Lower bounds from smaller clusters, for t d d̄ π⁻

Four point charges move in continuous three-dimensional space, with H = Σ pᵢ²/2mᵢ + Σᵢ<ⱼ qᵢqⱼ/rᵢⱼ and ħ = 1. Particles 1 to 4 are t, d, d̄, π⁻, with charges +1, +1, −1, −1 and masses 26.58, 17.75, 17.75, 1.321 in muon masses, so that energies are in muonic hartree. Only Coulomb forces act, and nothing decays. E is the bottom of the spectrum, at zero total momentum. Labels such as 13 name groups of particles. Bound E by splitting H.

Bounds are rounded outwards (lower ones down, upper ones up), with the hydrogen molecules' inverse masses and each ν in the sums over pairs rounded down. Gaps, and percentages of them, come from the printed numbers.

If H is split into pieces, E is at least the sum of their ground energies. An attraction −g/r with kinetic energy νk²/2, where the momentum k is conjugate to the separation, has the ground energy −g²/(2ν). An isolated pair has ν = 1/mᵢ + 1/mⱼ:
attracting pairs | g | ν | energy alone
13 | 1 | 1/26.58 + 1/17.75 | −5.321
14 | 1 | 1/26.58 + 1/1.321 | −0.6292
23 | 1 | 1/17.75 + 1/17.75 | −4.438
24 | 1 | 1/17.75 + 1/1.321 | −0.6147

Drop the repulsions (12, 34) and divide each particle's kinetic energy equally among its attractions. Rounded down, the pairs get ν₁₃ = 0.04698; ν₁₄ = 0.3973; ν₂₃ = 0.05633; ν₂₄ = 0.4066, so E ≥ −½[1/0.04698 + 1/0.3973 + 1/0.05633 + 1/0.4066] ≥ −22.008. Better, particle 1 gives all to 13; 2 gives all to 23; 3 gives 0.67 to 13 and 0.33 to 23; 4 gives 0.5 to 14 and 0.5 to 24. Then ν₁₃ = 0.07536; ν₁₄ = ν₂₄ = 0.3785; ν₂₃ = 0.07492, and E ≥ −½[1/0.07536 + 2 × 1/0.3785 + 1/0.07492] ≥ −15.951.

At zero total momentum p₁ can be eliminated, and any combination Σcₙpₙ with cⱼ − cᵢ = 1 (and c₁ = 0) is conjugate to the separation of i and j. A semidefinite program picks
k₁₃ = 0.65p₂ + p₃ + 0.44p₄, ν₁₃ = 0.0865
k₁₄ = 0.03p₂ + 0.02p₃ + p₄, ν₁₄ = 0.4
k₂₃ = −0.74p₂ + 0.26p₃ − 0.21p₄, ν₂₃ = 0.1009
k₂₄ = −0.04p₂ − 0.01p₃ + 0.96p₄, ν₂₄ = 0.402
To three decimals, Σνk² is 0.093p₂² + 0.094p₃² + 0.792p₄² + 0.074p₂·p₃ + 0.074p₂·p₄ + 0.073p₃·p₄, and twice the kinetic energy is 0.094p₂² + 0.094p₃² + 0.795p₄² + 0.075p₂·p₃ + 0.075p₂·p₄ + 0.075p₃·p₄. Unrounded, the latter minus the former is positive semidefinite. So E ≥ −½[1/0.0865 + 1/0.4 + 1/0.1009 + 1/0.402] ≥ −13.230.

A triple can also keep part of a repulsion. Each takes a positive part of the kinetic form, which fixes its three ν (rounded here, with their shares of the isolated values; the rest of each is spent in triples that lack that pair). Its energy is at least inf (hφ)/φ for its Hamiltonian h and any φ > 0 (Barta). Here log φ is a polynomial of 255 terms in compactified distances, and Bernstein expansions verify the infimum. With optimized shares:
134: potential −0.23/r₁₃ − 0.82/r₁₄ + 0.69/r₃₄, with ν₁₃ = 0.02214 (24%), ν₁₄ = 0.27000 (34%), ν₃₄ = 0.18603 (23%). Its pair 14 alone would have −1.245, and the triple is above −1.2700.
234: potential −0.11/r₂₃ − 0.6/r₂₄ + 0.31/r₃₄, with ν₂₃ = 0.01630 (14%), ν₂₄ = 0.32788 (40%), ν₃₄ = 0.23607 (29%). Its pair 24 alone would have −0.5490, and the triple is above −0.5622.
123: potential −0.77/r₁₃ − 0.89/r₂₃ + 0.92/r₁₂, with ν₁₃ = 0.07172 (76%), ν₂₃ = 0.09580 (85%), ν₁₂ = 0.05379 (57%). Its pair 23 alone would have −4.134, and the triple is above −4.1832.
124: potential −0.18/r₁₄ − 0.4/r₂₄ + 0.08/r₁₂, with ν₁₄ = 0.2783 (35%), ν₂₄ = 0.2980 (37%), ν₁₂ = 0.0003 (0.32%). Its pair 24 alone would have −0.2685, and the triple is above −0.3656.
So E ≥ −1.2700 − 0.5622 − 4.1832 − 0.3656 ≥ −6.381.

Alternatively, keep all six forces. At each distance R of its nuclei, a hydrogen molecule's electrons lie above the clamped curve W(R), which includes 1/R and is bounded below separately. Let −ε(s) be the resulting lower bound on the nuclear motion sk²/2 + W, so that ε(0) = 1.1746. Let 3 and 4 play the molecule's electrons, with an inverse mass of at least a = 0.05633, and keep only the relative motion of 1 and 2, whose inverse masses, rounded down, add up to ν = 0.09395. Scaling gives s = ν/a ≥ 1.6, and E ≥ −ε/a = −1.0118/0.05633 ≥ −17.963. Better, give a share θ of the whole potential to this molecule, with a = 0.05633, and the rest to a second, of opposite charges, in which 1 and 2 play the electrons, with inverse mass b = 0.03762. What is left lets the nuclei vibrate with s = (0.09395 − 2b)/a ≥ 0.33 and (0.81333 − 2a)/b ≥ 18. So E ≥ −1.0380θ²/a − 1.0118(1 − θ)²/b, whose maximum, near θ = 0.593, is at least −10.936. The value ε = 1.0118 isn't set by the well, but is all that is proved about W beyond R = 170.

From above, 200 correlated Gaussians give E ≤ −5.944, in ball arithmetic. Relative to that energy:
pieces | E ≥ | gap | seconds
pairs, equal shares | −22.008 | 270% | –
pairs, tuned shares | −15.951 | 168% | –
pairs, mixed momenta | −13.230 | 123% | 0.04
triples | −6.381 | 7.4% | 92
one hydrogen molecule | −17.963 | 202% | –
two hydrogen molecules | −10.936 | 84% | –
Thus −6.381 ≤ E ≤ −5.944, from the row for triples. Triples close 94% of the gap that pairs leave.

The rest is uncertified. The triples' own trial energies add up to −6.287, so up to about 22% of their gap comes from bounding them, and the rest from the splitting. With the repulsions dropped, the best triples would give about −12.9. In the Gaussian state the repulsion is 1.59 (12) and 0.842 (34), or 33% of the pairs' gap of 7.286. Each triple's mean in that state exceeds its bound. The last column is the loss, relative to |E|, of the best splitting without that triple and its copies.
triple | mean | excess, over all copies | loss without it
134 | −1.1467 | 0.1233 | 12%
234 | −0.3990 | 0.1632 | 4.9%
123 | −4.1112 | 0.0720 | 76%
124 | −0.2879 | 0.0777 | 2.1%

The relaxations' optimal ⟨1/r⟩, beside the Gaussian state's:
pairs | coupling | pairs' optimum | triples' optimum | Gaussians
12 | +1 | dropped | 1.3 | 1.59
13 | −1 | 11.6 | 8.2 | 10.2
14 | −1 | 2.50 | 1.2 | 0.850
23 | −1 | 9.91 | 3.6 | 2.06
24 | −1 | 2.49 | 1.5 | 1.23
34 | +1 | dropped | 0.60 | 0.842